Sum-rule bounds on the frontier π polarizability of 8-oxoguanine

8-Oxoguanine, C₅H₅N₅O₂, has the SMILES Nc1nc2[nH]c(=O)[nH]c2c(=O)[nH]1, whose order numbers its heavy atoms. It is held planar, with these (y, z) in Å: N1 (1.11, 2.90), C2 (0.54, 1.66), N3 (1.32, 0.60), C4 (0.64, −0.57), N5 (1.20, −1.83), C6 (0.20, −2.83), O7 (0.37, −4.03), N8 (−0.99, −2.11), C9 (−0.73, −0.74), C10 (−1.61, 0.38), O11 (−2.83, 0.44), N12 (−0.83, 1.59), H on N1 (2.12, 2.95), H on N1 (0.58, 3.75). The other hydrogens lie on the outer bisectors, with N–H = 1.01 Å. Ĥ is the Coulomb Hamiltonian of 8 of its 16 valence π electrons (78 electrons in all are frozen) in 8 orbitals: π₅² π₆² π₇² π₈² of Hartree–Fock (RHF) in 6-31G, and the 4 virtual π combinations closest to the STO-3G space. Its rounded integrals define a finite-basis problem, not the continuum one. Energies are in Eh, with totals counted from E(RHF) = −613.996 Eh. The Fock levels are π₅ −0.475 (43% on N8), π₆ −0.451 (34% on N1), π₇ −0.413 (33% on N3), π₈ −0.298 (30% on C9), π₉ 0.162 (31% on C4), π₁₀ 0.206 (34% on C2), π₁₁ 0.281 (51% on C6) and π₁₂ 0.387 (24% on C9). Percentages are uncertified weights of orbitals on atoms and, below, of vectors in excitations i → a of the RHF determinant (only the largest are listed).

ψ is the lowest of 1764 ¹A′ states (in Cs). An excited state n, at ω above it, has strength s = |⟨n|Z|ψ⟩|², where Z sums the electrons' coordinates. Bound α_zz = 2Σs/ω, and likewise α_yy, in atomic units, from the sums m_k = Σsωᵏ, which are expectation values in ψ, and a sharp floor under ω. Bounds are rounded outwards. Widths are taken from the printed bounds; other table entries, intermediate steps and diagnostics use unrounded values.

Z takes ψ into 1763 excited ¹A′ states, as 33% π₈ → π₁₀, 28% π₇ → π₉ and 8.2% π₈ → π₁₁. The lowest (79% π₈ → π₉) has ω ≥ Δ = 0.256. Both ψ and Δ come from an untimed diagonalization, and are then verified. The sums are m₀ = 8.81596, m₁ = 3.36045, m₂ = 1.37532 and m₃ = 0.645313. Putting every ω at Δ gives Unsöld's α_zz ≤ 2m₀/Δ = 17.632/0.256 ≈ 68.9. The mean is a₁ = m₁/m₀ = 0.38118, so by convexity α_zz ≥ 17.632/0.38118 ≈ 46.2. With the variance b₁² = m₂/m₀ − a₁² ≈ 0.01071, the worst case is a 2×2 matrix with elements a₁, b₁ and a* that has one level at Δ. That needs a* = 0.256 + 0.01071/(0.38118 − 0.256) ≈ 0.342, so α_zz ≤ 17.632/(0.38118 − 0.01071/0.3415) ≈ 50.5. From m₃ the true element is a₂ ≈ 0.9016, and 17.632/(0.38118 − 0.01071/0.9016) ≈ 47.74 is a lower bound again. In general the sums through m_2k fix k Lanczos steps, and α_zz = 2m₀/(a₁ − b₁²/(a₂ − b₂²/…)). As the derivatives of 1/ω alternate in sign, this is too low when cut off after a_k (Gauss), and too high when closed by the a* that puts a pole at Δ (Radau):
k | a_k | b_k | a* | α_zz ≥ | ≤ | width/middle
1 | 0.3812 | 0.1035 | 0.3415 | 46.2 | 50.5 | 8.9%
2 | 0.9016 | 0.3905 | 0.5283 | 47.74 | 48.48 | 1.5%
3 | 1.012 | 0.4597 | 0.6933 | 48.05 | 48.24 | 0.39%
4 | 1.247 | 0.5275 | 0.7586 | 48.132 | 48.179 | 0.098%
5 | 1.443 | 0.6517 | 0.8766 | 48.151 | 48.166 | 0.031%

The 5 steps take 16 ms. At k = 2, Gauss puts the rounded strengths 8.504 at 0.361 and 0.312 at 0.921, and Radau 1.610 at 0.256, 7.094 at 0.397 and 0.112 at 1.158. The uncertified spectrum's main lines are 1.60 at 0.309 (80% π₈ → π₁₀), 2.87 at 0.354 (73% π₇ → π₉) and 1.22 at 0.406 (22% π₆ → π₁₀). Radau's pole at Δ gives 26% of its bound, but the real level only 4.2% of α_zz. The upper side has 43% of the unrounded slack. The oscillator strengths sum to 2m₁ = 6.72, against 8 active electrons.

Y takes ψ into 1763 excited ¹A′ states, as 42% π₈ → π₉, 16% π₆ → π₁₀ and 9.2% π₅ → π₁₁. The lowest (79% π₈ → π₉) has ω ≥ Δ = 0.256. Here m₀ = 7.633, so α_yy ≤ 15.27/0.256 ≈ 59.7, and then:
k | a_k | b_k | a* | α_yy ≥ | ≤ | width/middle
1 | 0.4035 | 0.1193 | 0.3526 | 37.8 | 42.1 | 11%
2 | 0.6261 | 0.3447 | 0.6904 | 40.09 | 41.03 | 2.3%
3 | 0.9626 | 0.4115 | 0.8780 | 40.69 | 40.90 | 0.51%
4 | 1.306 | 0.5272 | 0.9051 | 40.816 | 40.865 | 0.12%

By each table's last row, the difference α_zz − α_yy lies in [7.286, 7.350], and its sign is settled at k = 1. At a frequency ν < 0.256, 2/ω becomes 1/(ω − ν) + 1/(ω + ν). At k = 5, the ν² coefficient of α_zz lies in [386.4, 389.1], and α_zz(ν) in:
ν | k = 1 | k = 2 | k = 5
0.077 | [48.2, 53.9] | [49.9, 51.2] | [50.565, 50.601]
0.15 | [54.7, 67.7] | [57.5, 61.0] | [58.95, 59.19]
0.23 | [72.7, 174.7] | [79.8, 119.2] | [86.6, 94.6]